Choosing moments to bound the energy of an acyclic C₁₄H₁₆ non-Kekulé diradical in the Hubbard model

The molecule is C₁₄H₁₆, with the SMILES [CH2]C(=C)C(=C)C(=CC=C)C(=C)C([CH2])=C. Its 14 carbons, numbered in that order, have one π orbital each, and the 13 bonds are 1–2–3, 4–5, 6–7–8–9, 10–11, 12–13, 2–4, 4–6, 6–10, 10–12 and 12–14. The Hamiltonian is H = −t Σ hᵢⱼ + U Σ nᵢ↑nᵢ↓, where hᵢⱼ = Σσ (c†ᵢσ cⱼσ + h.c.) hops along a bond. Here t = 1 and U = 3, so energies are in units of t.

E₀ is the lowest energy of this finite lattice model with 14 π electrons. Which of 10 families of constraints raise a lower bound on it most cheaply?

Bounds are rounded outwards (lower ones down, upper ones up). Unless stated otherwise, gaps and percentages come from the printed numbers.

The Hückel levels are ±2.296, ±1.848, ±1.551, ±1.092, ±0.765, ±0.364 and 0 (twice), so 14 free electrons leave an open shell, with two in the two orbitals at 0, at a total of −15.83. With the interaction, the best determinant found, with Sᶻ = 1, gives E₀ ≤ −7.5011, and a matrix-product state of bond dimension 200 gives E₀ ≤ −8.6579. Their difference, 1.1568, serves as the correlation energy.

A ground state makes the matrix ⟨A†B⟩ positive semidefinite for A, B in any list of operators, and has ⟨A†(Σnᵢ − 14)⟩ = 0, so the least ⟨H⟩ under these conditions is a lower bound. The first list has 1, cᵢσ, nᵢ, nᵢ↑nᵢ↓, cᵢ↑cᵢ↓, the spins Sᵢ and their adjoints. Averaging over spin rotations, particle–hole conjugation and the eight permutations of the atoms that preserve H leaves 184 unknown moments, and the bound is −15.8308, which up to rounding is no better than dropping the interaction. No state has the optimal moments found. They make atom 2 empty, single and double with probabilities p₀ = 0.000, p₁ = 1.000 and p₂ = 0.000, for which Cauchy–Schwarz limits √(⟨h₁₂⟩² + ⟨h₂₃⟩² + ⟨h₂₄⟩²) to √(8p₁)(√p₀ + √p₂) = 0.00, yet they have √(1.321² + 1.321² + 0.704²) = 2.00.

At atom 2 the equations of motion are
  [c₂↑, H] = −c₁↑ − c₃↑ − c₄↑ + 3n₂↓c₂↑,
  [n₂↓c₂↑, H] = 3n₂↓c₂↑ − (n₂↓c₁↑ − S⁻₂c₁↓ + c†₁↓c₂↑c₂↓) − (n₂↓c₃↑ − S⁻₂c₃↓ + c†₃↓c₂↑c₂↓) − (n₂↓c₄↑ − S⁻₂c₄↓ + c†₄↓c₂↑c₂↓).
They suggest some of these 10 candidates, each taken together with adjoints, spin-rotated images and i ↔ j:
- Hubbard operators: nᵢ↓cᵢ↑ on the 14 atoms
- hops: Σσ c†ᵢσ cⱼσ on the 13 bonds
- singlet pairs: cᵢ↑cⱼ↓ − cᵢ↓cⱼ↑ on the 13 bonds
- spin-dressed electrons: Sᶻᵢcⱼ↑ + S⁻ᵢcⱼ↓ on the 13 bonds
- charge-dressed electrons: nᵢcⱼ↑ on the 13 bonds
- spin twists: Sᵢ×Sⱼ on the 13 bonds
- assisted hops: Σσ (nᵢ,−σ − ½)c†ᵢσ cⱼσ on the 13 bonds
- distant pairs: cᵢσ cₖσ′ on the 17 pairs i, k two bonds apart
- three-site operators: the spin-½ parts of c†cc, one factor per atom, on the 17 connected triples
- three-site density matrices: ρ ⪰ 0 on the 17 connected triples

Each round tries every candidate left. The table gives the share of the remaining gap that it closes, and in brackets the moments that it adds. Of those that close at least 2% and a third of the round's largest share, the best per added moment is kept. A row ends when its family is kept. We stop after six rounds. Figures for sets whose bounds aren't printed use unrounded values.

candidate | round 1 | round 2 | round 3 | round 4 | round 5 | round 6
Hubbard operators | 85% (53)
hops | 49% (123) | 0% (123) | 0% (123) | 1% (123) | 6% (89) | 2% (89)
singlet pairs | 50% (32) | 0% (32) | 0% (32) | 0% (32) | 7% (23) | 2% (23)
spin-dressed electrons | 0% (118) | 59% (170)
charge-dressed electrons | 63% (118) | 18% (170) | 8% (256) | 7% (256) | 14% (215)
spin twists | 0% (32) | 0% (32) | 19% (32)
assisted hops | 47% (355) | 0% (348) | 0% (348) | 3% (348) | 1% (264) | 0.5% (264)
distant pairs | 0% (198) | 0% (182) | 25% (182) | 10% (182) | 0% (173) | 0% (173)
three-site operators | 0% (873) | 14% (1066) | 52% (1418) | 41% (1418) | 23% (1352) | 26% (1637)
three-site density matrices | 73% (305) | 33% (282) | 48% (241) | 36% (232)

round | added | moments | largest block | seconds for the kept set | E₀ ≥ | gap/correlation energy
1 | Hubbard operators | 237 | 16 | 0.1 | −9.7236 | 92%
2 | spin-dressed electrons | 407 | 30 | 0.2 | −9.0900 | 37%
3 | spin twists | 439 | 30 | 0.3 | −9.0094 | 30%
4 | three-site density matrices | 671 | 30 | 1.8 | −8.8813 | 19%
5 | charge-dressed electrons | 886 | 44 | 2.5 | −8.8502 | 17%
6 | three-site operators | 2523 | 92 | 21 | −8.7994 | 12%

The spin-dressed electrons work together with the Hubbard operators: they raise the bound by under 0.001 in round 1, but by 0.6336 in round 2. Once the Hubbard operators are in, the gain from three-site density matrices falls from 5.216 to 0.355. Leaving one family out of the final set multiplies its gap by 1.62 (Hubbard operators), 2.2 (spin-dressed electrons), 1.00 (spin twists), 1.08 (three-site density matrices), 1.21 (charge-dressed electrons) and 1.36 (three-site operators).

Here are some uncertified moments of the optima found, beside the symmetry-averaged trial state's. Spin correlations are left out where the energy needn't fix them yet.

moment | round 1 | round 2 | round 6 | trial state
⟨n₁↑n₁↓⟩ | 0.059 | 0.071 | 0.076 | 0.078
⟨n₂↑n₂↓⟩ | 0.143 | 0.142 | 0.149 | 0.149
⟨n₄↑n₄↓⟩ | 0.131 | 0.141 | 0.146 | 0.146
⟨n₅↑n₅↓⟩ | 0.073 | 0.087 | 0.093 | 0.101
⟨n₆↑n₆↓⟩ | 0.123 | 0.137 | 0.145 | 0.149
⟨n₇↑n₇↓⟩ | 0.103 | 0.118 | 0.126 | 0.131
⟨n₈↑n₈↓⟩ | 0.125 | 0.129 | 0.131 | 0.131
⟨h₁₂⟩ | 1.146 | 1.105 | 1.101 | 1.110
⟨h₂₄⟩ | 0.753 | 0.729 | 0.714 | 0.657
⟨h₄₅⟩ | 1.269 | 1.307 | 1.312 | 1.379
⟨h₄₆⟩ | 0.854 | 0.805 | 0.793 | 0.729
⟨h₆₇⟩ | 1.067 | 1.144 | 1.194 | 1.255
⟨h₇₈⟩ | 1.050 | 0.977 | 0.919 | 0.849
⟨h₈₉⟩ | 1.337 | 1.351 | 1.376 | 1.430
⟨S₁·S₂⟩ | – | −0.343 | −0.310 | −0.313
⟨S₂·S₄⟩ | – | −0.186 | −0.120 | −0.091
⟨S₄·S₅⟩ | – | −0.434 | −0.414 | −0.438
⟨S₄·S₆⟩ | – | −0.207 | −0.146 | −0.114
⟨S₆·S₇⟩ | – | −0.350 | −0.333 | −0.351
⟨S₇·S₈⟩ | – | −0.270 | −0.206 | −0.170

With the multipliers checked in interval arithmetic, the families kept give −8.7994 ≤ E₀ ≤ −8.6579. For other values of U, here is the bracket with the first list and Hubbard operators, and the share of it that one more family closes.

U | 1 | 2 | 4 | 8 | 16
E₀ ≤ | −12.878 | −10.506 | −7.242 | −4.163 | −2.170
E₀ ≥ | −13.223 | −11.254 | −8.509 | −5.503 | −3.088
hops | 0% | 0% | 0% | 0% | 0%
singlet pairs | 0% | 0% | 0% | 0% | 0%
spin-dressed electrons | 65% | 61% | 58% | 59% | 61%
charge-dressed electrons | 17% | 17% | 18% | 20% | 17%
spin twists | 0% | 0% | 0% | 0% | 0%
assisted hops | 0% | 0% | 0% | 0% | 0%
distant pairs | 0% | 0% | 0% | 0% | 0%
three-site operators | 14% | 15% | 14% | 10% | 5%
three-site density matrices | 48% | 36% | 33% | 34% | 35%